A sum of squares for the XYZ model on a star with four arms

Each site has a spin ½ with Pauli matrices X, Y, Z, and a string is a product of these. Enclose the lowest eigenvalue E₀ of
  H = −2X₁X₂ − 2X₁X₃ − 2X₁X₄ − 2X₁X₅ − 2Y₁Y₂ − 2Y₁Y₃ − 2Y₁Y₄ − 2Y₁Y₅ + Z₁Z₂ + Z₁Z₃ + Z₁Z₄ + Z₁Z₅

Bounds are rounded outwards (lower ones down, upper ones up). Percentages come from the rounded numbers as printed.

Giving each term its own lowest eigenvalue, E₀ ≥ −20. The aim is to write the energy as a constant plus squares A†A, whose means cannot be negative. H is unchanged by the site permutations (2 3 4 5) and (2 3). Average the ground state over the group that these generate, and write ≃ between operators that then have equal means. Then H ≃ −8X₁X₂ − 8Y₁Y₂ + 4Z₁Z₂. In A†A, two strings with real coefficients leave a cross term only if they commute, and a relative factor i reverses that. Take
  A₁ = 10 − X₁X₄ − 7X₁X₅ − 6Y₁Y₃ − 2Y₁Y₄ − 2iY₁X₂Z₃ − iX₁Y₂Z₃ − 2iX₁Z₂Y₃ + iY₁Z₂X₄ − iY₁Z₃X₄ − 2iX₁Y₃Z₄ + 2iY₁Z₂X₅ + 2iY₁Z₃X₅ + 2iX₁Y₃Z₅
    A₁†A₁ = 217 − 20X₁X₄ − 140X₁X₅ − 120Y₁Y₃ − 40Y₁Y₄ + 14X₄X₅ + 20Z₁Z₄ − 2Z₁X₂Z₃X₄ + 58Z₁Z₂ + 26Z₁Z₃ + 28Y₃Y₄ + 18Z₁Z₂X₄X₅ − 10Z₁Z₃X₄X₅ − 24Z₁X₂Z₃X₅ − 28Y₃Y₅ − 20X₂X₃ − 12X₃X₄ + 24X₃X₅ − 24Z₁Z₅ + 4Z₁Y₂Z₃Y₄ + 12Z₁Z₂Y₃Y₄ + 4Z₂Z₄ + 4Z₃Z₄ − 8Z₁Y₃Y₄Z₅ + 4X₂X₄ − 8Z₁X₂X₃Z₄ − 8X₂X₅ + 8Z₁X₂X₃Z₅ − 4Z₁Z₂X₃X₄ + 8Z₁Z₂X₃X₅ − 8Z₂Z₅ + 6Z₂Z₃ + 4Z₁X₃X₄Z₅ + 8Z₁X₃Z₄X₅ − 8Z₄Z₅ − 8Z₁Z₂Y₃Y₅ ≃ 217 − 160X₁X₂ − 160Y₁Y₂ + 2X₂X₃ + 80Z₁Z₂ − 2Z₁Z₂X₃X₄ − 2Z₂Z₃
Let W = A₁†A₁, and compare it with the energy term by term:
operator | coefficient in W | in 20H
X₁X₂ | −160 | −160
Y₁Y₂ | −160 | −160
Z₁Z₂ | 80 | 80
X₂X₃ | 2 | 0
Z₁Z₂X₃X₄ | −2 | 0
Z₂Z₃ | −2 | 0
1 | 217 | 0
So 20H ≃ W − 217 − 2X₂X₃ + 2Z₁Z₂X₃X₄ + 2Z₂Z₃. As ⟨W⟩ ≥ 0 and no string's mean exceeds 1 in size, E₀ ≥ (−217 − 2 − 2 − 2)/20 = −11.15.

For an upper bound, start from the uniform mixture with X₁X₂ = X₁X₃ = X₁X₄ = X₁X₅ = 1. With c = cos θ and s = sin θ, U = exp(iθG/2) has U†PU = cP + i·sPG if P anticommutes with G. Apply U in turn for
  G = Z₁Y₂X₅, c₁ = 15/17, s₁ = −8/17
  G = Y₁Z₄X₅, c₂ = 15/17, s₂ = −8/17
  G = Y₁Z₃X₅, c₃ = 15/17, s₃ = −8/17
  G = Y₁X₄Z₅, c₄ = 12/13, s₄ = −5/13
Only products of the fixed strings have nonzero means in the starting state, so ⟨X₁X₂⟩ = c₂c₃c₄ = 2700/3757, ⟨X₁X₃⟩ = c₁c₂c₄ = 2700/3757, ⟨X₁X₄⟩ = c₁c₃c₄ = 2700/3757, ⟨X₁X₅⟩ = c₁c₂c₃ = 3375/4913, ⟨Y₁Y₂⟩ = −s₁ = 8/17, ⟨Y₁Y₃⟩ = −s₃ = 8/17, ⟨Y₁Y₄⟩ = −s₂c₄ = 96/221, ⟨Y₁Y₅⟩ = −c₂s₄ = 75/221, ⟨Z₁Z₂⟩ = s₁c₂c₃c₄ = −21600/63869, ⟨Z₁Z₃⟩ = c₁c₂s₃c₄ = −21600/63869, ⟨Z₁Z₄⟩ = c₁s₂c₃ = −1800/4913, ⟨Z₁Z₅⟩ = c₁c₃s₄ = −1125/3757. This gives ⟨H⟩ = −2·(2700/3757) − 2·(2700/3757) − 2·(2700/3757) − 2·(3375/4913) − 2·(8/17) − 2·(8/17) − 2·(96/221) − 2·(75/221) − 21600/63869 − 21600/63869 − 1800/4913 − 1125/3757 ≤ −10.4579.

Hence −11.15 ≤ E₀ ≤ −10.4579, a gap of 6.6% of the trial energy's depth below the spectrum's mean (at 0). Numerically (uncertified) E₀ ≈ −10.8489, so the upper bound has 56% of the slack.